The one-dimensional soft-Coulomb model of H₃

Three electrons on a continuous line repel by w(r) = 1/√(r² + 0.5625), in atomic units. Fixed nuclei of charges 1, 1 and 1 at x = −2, 0 and 2 attract each with v(x) = −1/√((x + 2)² + 0.5625) − 1/√(x² + 0.5625) − 1/√((x − 2)² + 0.5625). E is the lowest doublet, and E′ the second doublet. Nuclear repulsion is not included.

Bounds, including those on v and orbital energies, are rounded outwards (lower ones down, upper ones up). Gaps come from the printed numbers.

Cutting the line at ±12 with Neumann conditions can only lower E, and v ≥ −0.255 outside. With one, two or three electrons out there, their repulsion dropped and the rest bounded as below, the energy is at least −3.235 − 0.255 = −3.490, −1.945 − 2 × 0.255 = −2.455 or −3 × 0.255 = −0.765. So a lower bound for |x| < 12 holds on the whole line, up to −3.490.

At the nuclei, v(0) = −1/√4.5625 − 4/3 − 1/√4.5625 = −2.270 and v(2) = −1/√16.5625 − 1/√4.5625 − 4/3 = −2.047. Inside the cuts, orbitals 1 to 5 have energies of at least −1.945, −1.579, −1.189, −0.739, −0.534. Dropping w gives E ≥ −2 × 1.945 − 1.579 = −5.469.

A preliminary trial state gives E ≤ −3.85. Bazley's inequality w ≥ P[P(w + c)⁻¹P]⁻¹P − c holds for any projection P and shift c > 0. If P keeps the orbital products with energy under the cutoff −3.85 + 3c, all others stay at or above −3.85, and a finite matrix gives the bound. Projected singly, the pairs in the orbitals (1,1,2), even or odd under exchange, would trade means for harmonic means:
pair | number | ⟨w⟩ | 1/⟨1/(w + 0.05)⟩ − 0.05
(1,1) even | 1 | 0.784 | 0.637
(1,2) odd | 1.5 | 0.609 − 0.181 ≈ 0.428 | 0.372
(1,2) even | 0.5 | 0.609 + 0.181 ≈ 0.790 | 0.650
First order is about −5.469 + 0.784 + 1.5 × 0.428 + 0.5 × 0.790 ≈ −3.648. The cutoff −3.7 keeps 29 doublets and gives −3.883. The best trial state's main configurations in the first eight orbitals have these uncertified weights.
orbitals | energy | in that matrix's lowest state | in the best trial state
(1,1,2) | −2 × 1.945 − 1.579 = −5.469 | 0.7973 | 0.7691
(1,2,3) | −1.945 − 1.579 − 1.189 = −4.713 | 0.1384 | 0.1486
(1,1,4) | −2 × 1.945 − 0.739 = −4.629 | 0.0514 | 0.0592
(2,3,3) | −1.579 − 2 × 1.189 = −3.957 | 0.0055 | 0.0065
(1,3,4) | −1.945 − 1.189 − 0.739 = −3.873 | 0.0032 | 0.0052
(2,2,4) | −2 × 1.579 − 0.739 = −3.897 | 0.0016 | 0.0027
(1,2,5) | −1.945 − 1.579 − 0.534 = −4.058 | 0.0017 | 0.0024
all others | – | 0.0009 | 0.0063

Rayleigh–Ritz with walls at ±12 gives upper bounds, and gaps are relative to w's effect, 1.61.
c | cutoff | Neumann states | lower | upper | gap | time
0.05 | −3.7 | 29 | −3.883 | −3.848 | 2.2% | 60 ms
0.3 | −2.95 | 84 | −3.869 | −3.855 | 0.87% | 80 ms
0.7 | −1.75 | 318 | −3.8628 | −3.8589 | 0.24% | 0.17 s
1.5 | 0.65 | 1471 | −3.86063 | −3.85981 | 0.051% | 2.0 s
So −3.86063 ≤ E ≤ −3.85981. Removing electrons in turn (the least spin is lowest, by Lieb–Mattis) leaves H₃⁺ in [−3.23491, −3.23489], costing 0.62490 to 0.62574, then H₃²⁺ in [−1.94442, −1.94441], costing 1.29047 to 1.29050.

The same method encloses the other state.
state | bound without w (inside the cuts) | main orbitals and weight | lower | upper | minus E
second doublet | −5.103 | (1,2,2), 58% | −3.67921 | −3.67833 | [0.18060, 0.18230]

Moving the three nuclei gives:
spacings | nuclear repulsion | that plus E | E′ − E
1, 1 | 2w(1) + w(2) = 2.0682 | [−2.5846, −2.5796] | [0.2578, 0.3137]
1.5, 1.5 | 2w(1.5) + w(3) = 1.5160 | [−2.7011, −2.6978] | [0.2813, 0.2880]
2, 2 | 2w(2) + w(4) = 1.182047 | [−2.67859, −2.67776] | [0.18060, 0.18230]
2.5, 2.5 | 2w(2.5) + w(5) = 0.9640 | [−2.6273, −2.6250] | [0.1019, 0.1068]
3.5, 3.5 | 2w(3.5) + w(7) = 0.7008 | [−2.55996, −2.55948] | [0.02373, 0.02482]
So along this path the total has a local minimum between (1, 1) and (2, 2).